CH₃ torsion in 2-methylcyclopent-2-en-1-one: the A–E splitting

The CH₃ group of 2-methylcyclopent-2-en-1-one (SMILES CC1=CCCC1=O) turns about its C–C bond. In cm⁻¹, on 2π-periodic functions,

H = −5.4 d²/dφ² + V, V = 331(1 − cos 3φ)/2 − 4(1 − cos 6φ)/2.

V was fitted to MP2/def2-TZVP energies along a relaxed scan, and F = 5.4 comes from the reduced moment of inertia; the rounded numbers define H.

H mixes the waves exp(imφ) only within a class of m modulo 3. Let E_A and E_E be the lowest levels for m ≡ 0 and m ≡ 1, and bound δ = E_E − E_A. All claims are about this model, not about experiment.

Bounds, including derived ones, are rounded outwards (lower ones down, upper ones up). Widths, ratios and the difference of two Ritz values come from the printed numbers.

With c = cos 3φ, V = 161.5 − 165.5c + 4c² ≥ 0. The positive function exp(bc) has local energy Hψ/ψ = V + 48.6(bc − b²(1 − c²)). At b = 1.15 that is 97.2265 − 109.61c + 68.2735c², least at c = 0.803, so by Barta's inequality both levels are at least 53.23.

In plane waves the diagonal is 5.4m² + 163.5, and m is coupled to m ± 3 by −82.75 and to m ± 6 by 1. For E_E keep the 3 waves m = −2, 1, 4, whose diagonal entries are 185.1, 168.9, 249.9. The lowest eigenvector of this block is about (0.549, 0.760, 0.349), and gives E_E ≤ 71.2.

Since V ≥ 0 and E_E ≤ 71.2, on the omitted waves H − E_E is at least the diagonal matrix 5.4m² − 71.2, which is 63.8 at m = −5, 193.4 at m = 7, 274.4 at m = −8 and 468.8 at m = 10, and larger beyond. Eliminating them (a Schur complement) therefore takes at most Σₘ H_am H_mb/(5.4m² − 71.2) from the block, as a matrix in a and b. The corners lose 82.75²/63.8 + 1²/274.4 = 107.33 at m = −2 and 82.75²/193.4 + 1²/468.8 = 35.408 at m = 4; the off-diagonal entries beside them lose −1.30 and −0.428, and the diagonal loses 0.0208 at m = 1. With 20.1 subtracted from its diagonal, the lowered block has the positive pivots 57.67, 33.73, 0.30. So E_E ≥ 20.1.

Keeping more waves of least |m| in each class gives:

waves | E_A | E_E | δ | width/final δ | time
1 | ≤ 163.5 | ≤ 169.0 | no bound | – | 1 ms
3 | [44.9, 68.7] | [20.1, 71.2] | [−49, 27] | 2800 | 7 ms
5 | [58.87, 59.44] | [58.6, 59.8] | [−0.9, 1.0] | 70 | 20 ms
7 | [59.0436, 59.0497] | [59.068, 59.085] | [0.018, 0.042] | 0.88 | 30 ms
9 | [59.044796, 59.044822] | [59.071930, 59.072018] | [0.02710, 0.02723] | 0.0048 | 40 ms
11 | [59.04480001, 59.04480006] | [59.07194239, 59.07194260] | [0.02714233, 0.02714259] | 9.6×10⁻⁶ | 60 ms

With 1 wave the omitted floor, 48.6 at |m| = 3, is not above the rounded upper bound 163.5, so E_A has no Schur bound. Barta's bound misses E_A by 5.8, or 210 times δ, and the Schur bound overtakes it with 5 waves. The two levels' brackets separate with 7 waves. The difference of two Ritz values is no bound: with 5 waves it is 0.36. For 2-methylcyclopent-2-en-1-one the splitting is 813.70 to 813.72 MHz, 0.00503 of the free rotor's value 5.4 cm⁻¹.

Changing one thing at a time:

change | waves | E_A | δ | lower end/0.02714233
CD₃ (F = 2.76) | 15 | [42.832, 42.833] | [0.0003789, 0.0003790] | 0.0140
CT₃ (F = 1.89) | 17 | [35.653, 35.654] | [1.701×10⁻⁵, 1.702×10⁻⁵] | 0.000627
cos 6φ term dropped | 11 | [60.188, 60.189] | [0.0261447, 0.0261454] | 0.963
coefficient 331 lowered to 280 | 11 | [53.850, 53.851] | [0.05481, 0.05482] | 2.02
coefficient 331 raised to 380 | 11 | [63.653, 63.654] | [0.01437, 0.01438] | 0.529

Without the term in cos 6φ H is Mathieu's operator with q = 331/48.6 ≈ 6.81070. The deep-well formula 291.6·√(2/π)·q^(3/4)·exp(−4√q) gives 0.02871, which is 1.10 times the certified 0.0261447.

Gaps and ratios use the printed bounds unless stated. Intermediate decimals and uncertified values are each rounded from full precision. The final splitting is the row with 11 waves.